Lower bounds from smaller clusters, for a negative biexciton with hole masses 1.5 and 1 and electron masses 5, 5 and 3

Five point charges move in continuous three-dimensional space, with H = Σ pᵢ²/2mᵢ + Σᵢ<ⱼ qᵢqⱼ/rᵢⱼ and ħ = 1. Particles 1 to 5 have charges −1, −1, −1, +1, +1 and masses 5, 5, 3, 1.5, 1. E is the bottom of the spectrum, at zero total momentum, with identical particles symmetric in space. Labels such as 14 name groups of particles. Bound E by splitting H.

Bounds are rounded outwards (lower ones down, upper ones up), with each ν in the sums over pairs rounded down. Gaps, and percentages of them, come from the printed numbers.

If H is split into pieces, E is at least the sum of their ground energies. An attraction −g/r with kinetic energy νk²/2, where the momentum k is conjugate to the separation, has the ground energy −g²/(2ν). An isolated pair has ν = 1/mᵢ + 1/mⱼ:
attracting pairs | g | ν | energy alone
14, 24 | 1 | 13/15 | −15/26
15, 25 | 1 | 1.2 | −5/12
34 | 1 | 1 | −0.5
35 | 1 | 4/3 | −0.375

Drop the repulsions (12, 13, 23, 45) and divide each particle's kinetic energy equally among its attractions. Rounded down, the pairs get ν₁₄ = ν₂₄ = 0.3222; ν₁₅ = ν₂₅ = 13/30; ν₃₄ = 7/18; ν₃₅ = 0.5, so E ≥ −½[2 × 1/0.3222 + 2 × 1/(13/30) + 1/(7/18) + 1/0.5] ≥ −7.6971. Better, particle 1 gives 0.69 to 14 and 0.31 to 15; 2 gives 0.69 to 24 and 0.31 to 25; 3 gives 0.77 to 34 and 0.23 to 35; 4 gives 0.39 to 14, 0.39 to 24 and 0.22 to 34; 5 gives 0.34 to 15, 0.34 to 25 and 0.32 to 35. Then ν₁₄ = ν₂₄ = 0.398; ν₁₅ = ν₂₅ = 0.402; ν₃₄ = 0.4033; ν₃₅ = 0.3966, and E ≥ −½[2 × 1/0.398 + 2 × 1/0.402 + 1/0.4033 + 1/0.3966] ≥ −7.5007.

At zero total momentum p₁ can be eliminated, and any combination Σcₙpₙ with cⱼ − cᵢ = 1 (and c₁ = 0) is conjugate to the separation of i and j. A semidefinite program picks
k₁₄ = 0.472p₂ + 0.477p₃ + p₄ + 0.339p₅, ν₁₄ = 0.547
k₁₅ = 0.35p₂ + 0.363p₃ + 0.252p₄ + p₅, ν₁₅ = 0.635
k₂₄ = −0.472p₂ + 0.006p₃ + 0.528p₄ − 0.133p₅, ν₂₄ = 0.547
k₂₅ = −0.35p₂ + 0.013p₃ − 0.099p₄ + 0.65p₅, ν₂₅ = 0.635
k₃₄ = −0.567p₃ + 0.433p₄ − 0.124p₅, ν₃₄ = 0.601
k₃₅ = −0.439p₃ − 0.091p₄ + 0.561p₅, ν₃₅ = 0.677
To three decimals, Σνk² is 0.399p₂² + 0.532p₃² + 0.864p₄² + 1.198p₅² + 0.399p₂·p₃ + 0.4p₂·p₄ + 0.399p₂·p₅ + 0.399p₃·p₄ + 0.399p₃·p₅ + 0.399p₄·p₅, and twice the kinetic energy is 0.4p₂² + 0.533p₃² + 0.867p₄² + 1.2p₅² + 0.4p₂·p₃ + 0.4p₂·p₄ + 0.4p₂·p₅ + 0.4p₃·p₄ + 0.4p₃·p₅ + 0.4p₄·p₅. Unrounded, the latter minus the former is positive semidefinite. So E ≥ −½[2 × 1/0.547 + 2 × 1/0.635 + 1/0.601 + 1/0.677] ≥ −4.9735.

A triple can also keep part of a repulsion. Each takes a positive part of the kinetic form, which fixes its three ν (rounded here, with their shares of the isolated values; the rest of each is spent in triples that lack that pair). Its energy is at least inf (hφ)/φ for its Hamiltonian h and any φ > 0 (Barta). Here log φ is a polynomial of 255 terms in compactified distances, and Bernstein expansions verify the infimum. With optimized shares:
145 (and likewise 245): potential −0.2/r₁₄ − 0.23/r₁₅ + 0.315/r₄₅, with ν₁₄ = 0.1521 (18%), ν₁₅ = 0.2011 (17%), ν₄₅ = 0.0034 (0.20%). Its pair 14 alone would have −0.1315, and the triple is above −0.13183.
345: potential −0.16/r₃₄ − 0.18/r₃₅ + 0.37/r₄₅, with ν₃₄ = 0.1502 (15%), ν₃₅ = 0.1901 (14%), ν₄₅ = 0.0023 (0.14%). Its pair 34 alone would have −0.08522, and the triple is above −0.08541.
124: potential −0.43/r₁₄ − 0.43/r₂₄ + 0.53/r₁₂, with ν₁₄ = 0.3301 (38%), ν₂₄ = 0.3301 (38%), ν₁₂ < 0.0001. Its pair 14 alone would have −0.2801, and the triple is above −0.28140.
134 (and likewise 234): potential −0.37/r₁₄ − 0.42/r₃₄ + 0.5/r₁₃, with ν₁₄ = 0.2794 (32%), ν₃₄ = 0.3600 (36%), ν₁₃ = 0.0051 (0.96%). Its pair 14 alone would have −0.2450, and the triple is above −0.24540.
125: potential −0.39/r₁₅ − 0.39/r₂₅ + 0.47/r₁₂, with ν₁₅ = 0.3813 (32%), ν₂₅ = 0.3813 (32%), ν₁₂ = 0.0057 (1.4%). Its pair 15 alone would have −0.1994, and the triple is above −0.20054.
135 (and likewise 235): potential −0.38/r₁₅ − 0.41/r₃₅ + 0.5/r₁₃, with ν₁₅ = 0.3685 (31%), ν₃₅ = 0.4289 (32%), ν₁₃ = 0.0023 (0.43%). Its pair 15 alone would have −0.1959, and the triple is above −0.19629.
So E ≥ −2 × 0.13183 − 0.08541 − 0.28140 − 2 × 0.24540 − 0.20054 − 2 × 0.19629 ≥ −1.7144.

From above, 300 correlated Gaussians give E ≤ −1.0865, in ball arithmetic. Relative to that energy:
pieces | E ≥ | gap | seconds
pairs, equal shares | −7.6971 | 608% | –
pairs, tuned shares | −7.5007 | 590% | –
pairs, mixed momenta | −4.9735 | 358% | 0.05
triples | −1.7144 | 58% | 100
Thus −1.7144 ≤ E ≤ −1.0865, from the row for triples. Triples close 84% of the gap that pairs leave.

The rest is uncertified. The triples' own trial energies add up to −1.7096, so up to about 0.76% of their gap comes from bounding them, and the rest from the splitting. With the repulsions dropped, the best triples would give about −4.79. In the Gaussian state the repulsion is 0.448 (12), 0.722 (13, 23) and 0.450 (45), or 42% of the pairs' gap of 3.8870. Each triple's mean in that state exceeds its bound. The last column is the loss, relative to |E|, of the best splitting without that triple and its copies.
triple | mean | excess, over all copies | loss without it
145 (×2) | −0.06898 | 0.12570 | 18%
345 | 0.03326 | 0.11867 | 6.0%
124 | −0.22978 | 0.05162 | 23%
134 (×2) | −0.17631 | 0.13818 | 36%
125 | −0.13366 | 0.06688 | 16%
135 (×2) | −0.13293 | 0.12672 | 32%

The relaxations' optimal ⟨1/r⟩, beside the Gaussian state's:
pairs | coupling | pairs' optimum | triples' optimum | Gaussians
12 | +1 | dropped | 0.056 | 0.448
13, 23 | +1 | dropped | under 0.004 | 0.361
14, 24 | −1 | 1.83 | 0.68 | 0.775
15, 25 | −1 | 1.57 | 0.54 | 0.605
34 | −1 | 1.66 | 0.57 | 0.521
35 | −1 | 1.48 | 0.45 | 0.510
45 | +1 | dropped | under 0.004 | 0.450